Boundary terms in a cluster bound for the two-orbital Kanamori model on a two-dimensional net with four-rings and two sites per cell at n = 2

Spin-½ electrons move on an infinite two-dimensional lattice with sites A and B in each cell. Each site i also has a second orbital, labelled i′. Each cell's bonds, with the far end's cell offset in brackets, are of two types:
  α: A–B, A–B(0,1)
  β: B–B(1,0), B–B(1,1)
Coordination numbers are 2 for A, and 6 for B.

  H = Σ_bonds [−t T_ij − t′ T_i′j′] + Σ_sites [(U/2) q_i² + (U₂/2) q_i′² + U′ q_i q_i′ − J_H(2 S_i·S_i′ + (1/2) q_i q_i′ − P_ii′)],

with T_ij = Σ_σ (c†_iσ c_jσ + h.c.), q_i = n_i − 1, S_i the spin at i and P_ij = c†_i↑ c†_i↓ c_j↓ c_j↑ + h.c. Here t = 1, t′ = 0.2, U = 6, U₂ = 6, U′ = 4.8 and J_H = 0.6. There are n = 2 electrons per site, or 4 per cell, and e is the ground-state energy per site.

Take the cluster A00 B00 B11, with sites numbered 1 to 3 in that order. Sites are named by position, so B10 is site B of cell (1,0). Which equalities between the means of equivalent operators raise its lower bound on e most, starting from equal weights?

Bounds are rounded outwards (lower ones down, upper ones up). Gaps and percentages come from the printed numbers.

Averaging a ground state over the lattice's symmetries keeps its energy and gives equivalent terms equal means. So if a cluster operator h has the same total coefficient, for each type of term, as one cell of H, then 2e = ⟨h⟩, which is at least the lowest level λ of h over all sectors of particle number and Sᶻ. Particle–hole symmetry makes a chemical potential unnecessary. A cluster's means refer to the lowest state of h, or to a mixture if there are several. The cluster has the bonds α 12, β 23. Equal weights give
  h = −2(T_12 + T_23) − 0.4(T_1′2′ + T_2′3′) + 3(q_1² + q_1′²) + 4.5 q_1 q_1′ − 1.2 S_1·S_1′ + 0.6 P_11′ + 1.5(q_2² + q_2′² + q_3² + q_3′²) + 2.25(q_2 q_2′ + q_3 q_3′) − 0.6(S_2·S_2′ + S_3·S_3′) + 0.3(P_22′ + P_33′),
and e ≥ −2.1810. The largest sector has 400 states. Some of the means that should agree are (uncertified)
  q_2² 0.359, q_3² 0.275;
  q_2′² 0.095, q_3′² 0.073;
  S_2·S_2′ 0.081, S_3·S_3′ 0.126.

Upper bounds come from trial states. Uncorrelated sites, filled at random so as to minimize just the on-site terms, have energy −0.3. A Hartree–Fock state in a doubled cell (local spins up to 0.50 per orbital, hardly any net spin) gives e ≤ −0.8532. Separate strips holding 3/4 of the bonds, in matrix-product states of bond dimension 50, give e ≤ −0.7733. A gap is the distance from a lower bound to −0.8532, relative to the energy −0.3 + 0.8532 = 0.5532 gained over the uncorrelated sites.

If operators F and G are equivalent in the lattice, a multiple of F − G may be added to h, and the best one forces ⟨F⟩ = ⟨G⟩. For the five types of operator whose means disagree most, among simple ones on up to three orbitals, imposing just the most violated relation gives
  S_2·S_3′ − S_2′·S_3, with mean 0.089: e ≥ −2.1687;
  q_2² − q_3², with mean 0.084: e ≥ −2.1345;
  q_2² T_2′3′ − q_3² T_2′3′, with mean 0.060: e ≥ −2.1713;
  S_3·S_3′ − S_2·S_2′, with mean 0.045: e ≥ −2.1632;
  q_3² S_2·S_3′ − q_2² S_2′·S_3, with mean 0.044: e ≥ −2.1540.
Each step below makes such trials and keeps the best, reoptimizing all coefficients. An arrow is a translation, and ~ another symmetry.
step | F | G | their sites | ⟨F⟩, ⟨G⟩ before | both after | lower bound | its rise as a share of the starting gap
1 | q_2² | q_3² | B00 → B11 | 0.359, 0.275 | 0.346 | −2.1345 | 3.5%
2 | q_3² S_2·S_3′ | q_2² S_2′·S_3 | B11 B00 ~ B00 B11 | 0.010, −0.022 | −0.003 | −2.1170 | 1.3%
3 | q_2 q_2′ | q_3 q_3′ | B00 → B11 | −0.036, −0.059 | −0.037 | −2.1140 | 0.2%
4 | q_2′² | q_3′² | B00 → B11 | 0.111, 0.097 | 0.106 | −2.1076 | 0.5%
5 | S_3·S_3′ | S_2·S_2′ | B11 → B00 | 0.064, 0.061 | 0.061 | −2.1071 | 0.04%
6 | P_22′ | P_33′ | B00 → B11 | −0.009, −0.013 | −0.009 | −2.1066 | 0.04%

At step 2 the largest mismatch, 0.060 between S_2·S_3′ and S_2′·S_3, would have gained 0.0083, against 0.0175 for the one kept. Step 2 brings in operators that h did not contain. Rounded to three decimals, the final certificate adds to h
  2.293(q_2² − q_3²) + 1.005(q_3² S_2·S_3′ − q_2² S_2′·S_3) + 2.029(q_2 q_2′ − q_3 q_3′) + 1.625(q_2′² − q_3′²) + 0.593(S_3·S_3′ − S_2·S_2′) + 0.304(P_22′ − P_33′).
With 0, 1, 2, … electrons the lowest levels are about 21.00, 10.97, 3.12, −1.02, −3.84, −4.213, −4.213, −4.213, −3.84, −1.02, 3.12, 10.97, 21.00. The proved minimum gives e ≥ −4.2134/2 = −2.1067. A separate certificate, not shown, has less rounded coefficients, and its own minimum over all particle numbers gives −2.1066.

Optimizing the weights of H's terms imposes 5 relations and gives −2.1084. Whole families (on any orbitals, primed or not), with X_ij = Σ_σ (c†_iσ c_jσ + h.c.)(n_i,−σ − ½), Y_ij = Σ_σ (c†_iσ c_jσ + h.c.)(n_i,−σ − n_j,−σ)², S_ij = ½ c†_i σ c_j + h.c. (σ being the Pauli matrices) and R_kij = c†_k↑ c†_k↓ (c_i↓ c_j↑ + c_j↓ c_i↑) + h.c., add to that:
family | more relations | lower bound | share of that gap closed
+ q_k² S_i·S_j | 6 | −2.1064 | 0.2%
+ S_i·S_j | 1 | −2.1076 | 0.1%
+ the families on up to two orbitals together | 9 | −2.1076 | 0.1%
+ the families on up to three orbitals together | 25 | −2.1060 | 0.2%
The single families' largest mismatches at the optimized weights are q_3² S_2·S_3′ 0.003 against q_2² S_2′·S_3 −0.011; S_2·S_3′ −0.064 against S_2′·S_3 −0.099.
The families q_k² T_ij, q_i² q_j², T_ij, q_i q_j, P_ij, X_ij, Y_ij, q_k T_ij, S_k·S_ij and R_kij, with 18 relations in all, gain next to nothing alone and have no row. The last row took 2 s from a warm start, and the six chosen relations reach 99.2% of its gain over their starting point.

The gap 1.2528 of the best bound splits among the terms of H by the difference of their uncertified means:
term | coefficient per site | mean in the bound | in the best trial state | part of the gap
q_i² on A | 1.5 | 0.134 | 0.072 | −0.093
q_i² on B | 1.5 | 0.351 | 0.176 | −0.263
q_i′² on B | 1.5 | 0.106 | 0.011 | −0.143
q_i q_i′ on B | 2.25 | −0.036 | 0.000 | 0.081
S_i·S_i′ on B | −0.6 | 0.061 | 0.199 | −0.083
T_ij on α bonds | −1 | 0.847 | 0.505 | 0.342
T_i′j′ on α bonds | −0.2 | 0.228 | 0.121 | 0.021
T_ij on β bonds | −1 | 1.645 | 0.435 | 1.210
T_i′j′ on β bonds | −0.2 | 1.116 | 0.121 | 0.199
Five smaller terms, not listed, make up −0.018.

Result: −2.1060 ≤ e ≤ −0.8532, a gap of 226%. The lower bound comes from adding the families on up to three orbitals together, by a separate certificate that is not shown.